The magnetization curve of the spin-½ XXZ trimerized chain

Each cell n ∈ ℤ has spins aₙ, bₙ and cₙ of length ½ (ħ = 1), and

H = H₀ − h Sᶻ_total, with H₀ = Σₙ [aˣₙbˣₙ + aʸₙbʸₙ + bˣₙcˣₙ + bʸₙcʸₙ − 0.5 (aᶻₙbᶻₙ + bᶻₙcᶻₙ) + 0.75 (cˣₙaˣₙ₊₁ + cʸₙaʸₙ₊₁) − 0.375 cᶻₙaᶻₙ₊₁].

Bound M, the ground state's Sᶻ per cell, for h ≥ 0.

Bounds on energies, M and h are rounded outwards (lower ones down, upper ones up). Widths come from the printed bounds.

Let e(h) be the ground-state energy per cell. At h = 0.3, the translates of

K = 0.5 (aˣ₁bˣ₁ + aʸ₁bʸ₁) + 0.5 (aˣ₂bˣ₂ + aʸ₂bʸ₂) + bˣ₁cˣ₁ + bʸ₁cʸ₁ − 0.25 aᶻ₁bᶻ₁ − 0.25 aᶻ₂bᶻ₂ − 0.5 bᶻ₁cᶻ₁ + 0.75 (cˣ₁aˣ₂ + cʸ₁aʸ₂) − 0.375 cᶻ₁aᶻ₂ − 0.05 aᶻ₁ − 0.25 aᶻ₂ − 0.25 bᶻ₁ − 0.05 bᶻ₂ − 0.3 cᶻ₁

add up to H. The lowest sectors of K begin at −0.755 for total Sᶻ = −½ (10 states), −0.881 for ½ (10), −0.891 for 3/2 (5) and −0.79375 for 5/2 (1). So e(0.3) ≥ −0.891.

Below, L ≤ e comes in the same way from clusters of up to eleven spins, with optimized weights. These are separate certificates, which are not printed, and L(0.3) = −0.8728 improves on the bound from K. A matrix-product state with ⟨H₀⟩ ≤ ε and magnetization m (both rounded safely) gives e ≤ U = ε − hm, rounded up. Reversing all spins shows that M ≥ 0 for h > 0. A ground state at h is a trial state at h′, so (h′ − h)M ≤ U(h) − L(h′), and the best h′ on each side gives the last column. A cluster certificate proves M = 1.5 for h > 0.459.

h | ε | m | U | L | proved M
0 | −0.7566 | 0 | −0.7566 | −0.7631 | within ±0.19
0.05 | −0.7535 | 0.1223 | −0.7596 | −0.7671 | 0 to 0.32
0.1 | −0.7443 | 0.2458 | −0.7688 | −0.7752 | 0.05 to 0.44
0.15 | −0.7285 | 0.372 | −0.7843 | −0.7911 | 0.18 to 0.55
0.2 | −0.7062 | 0.5 | −0.8062 | −0.8119 | 0.31 to 0.66
0.25 | −0.6804 | 0.6118 | −0.8333 | −0.839 | 0.42 to 0.79
0.3 | −0.641 | 0.7552 | −0.8675 | −0.8728 | 0.57 to 0.93
0.35 | −0.5902 | 0.9112 | −0.9091 | −0.9137 | 0.72 to 1.06
0.4 | −0.5222 | 1.0921 | −0.959 | −0.9619 | 0.90 to 1.25
0.45 | −0.4088 | 1.3571 | −1.0194 | −1.0212 | 1.15 to 1.49
0.5 | −0.34375 | 1.5 | −1.09375 | −1.09375 | 1.5

The trial magnetization rises at every step of this grid until it saturates.

At h = 0.25, the rows 0.2 and 0.3 give (−0.8119 + 0.8333)/0.05 ≤ M ≤ (−0.8333 + 0.8728)/0.05. That interval depends on the cluster (a run of sites in the order a₁, b₁, c₁, a₂, …) as follows.

best of up to three clusters of each length, by the sum of both L | L(0.2) | L(0.3) | M(0.25) | width, as a part of saturation | time
a₁…a₂ | −0.845 | −0.916 | 0 to 1.5 | 100% | 0.05 s
c₁…a₃ | −0.834 | −0.892 | 0 to 1.18 | 79% | 0.07 s
a₁…c₂ | −0.83 | −0.881 | 0.06 to 0.96 | 60% | 0.1 s
a₁…a₃ | −0.82 | −0.881 | 0.26 to 0.96 | 47% | 0.3 s
c₁…a₄ | −0.817 | −0.879 | 0.32 to 0.92 | 40% | 0.4 s
a₁…c₃ | −0.8162 | −0.8749 | 0.34 to 0.84 | 33% | 1 s
a₁…a₄ | −0.8128 | −0.873 | 0.41 to 0.80 | 26% | 3 s
first table (up to 11 spins) | −0.8119 | −0.8728 | 0.42 to 0.79 | 25% | 4 s

The rounded table can't prove an exactly flat plateau, but it limits how wide one can be. A state of magnetization M has ⟨H₀⟩ ≥ L + hM for every row of the first table. To be a ground state it must lie at or below every trial energy, which is possible only between the fields listed here for chosen values of M.

M | ⟨H₀⟩ ≥ | lowest h | highest h
0 | −0.7631 | 0 | (−0.7443 + 0.7631)/0.2458 ≤ 0.08
1/2 | −0.7119 | (−0.7119 + 0.7285)/(0.5 − 0.372) ≥ 0.12 | (−0.641 + 0.7119)/(0.7552 − 0.5) ≤ 0.28
1 | −0.5619 | (−0.5619 + 0.641)/(1 − 0.7552) ≥ 0.32 | (−0.4088 + 0.5619)/(1.3571 − 1) ≤ 0.43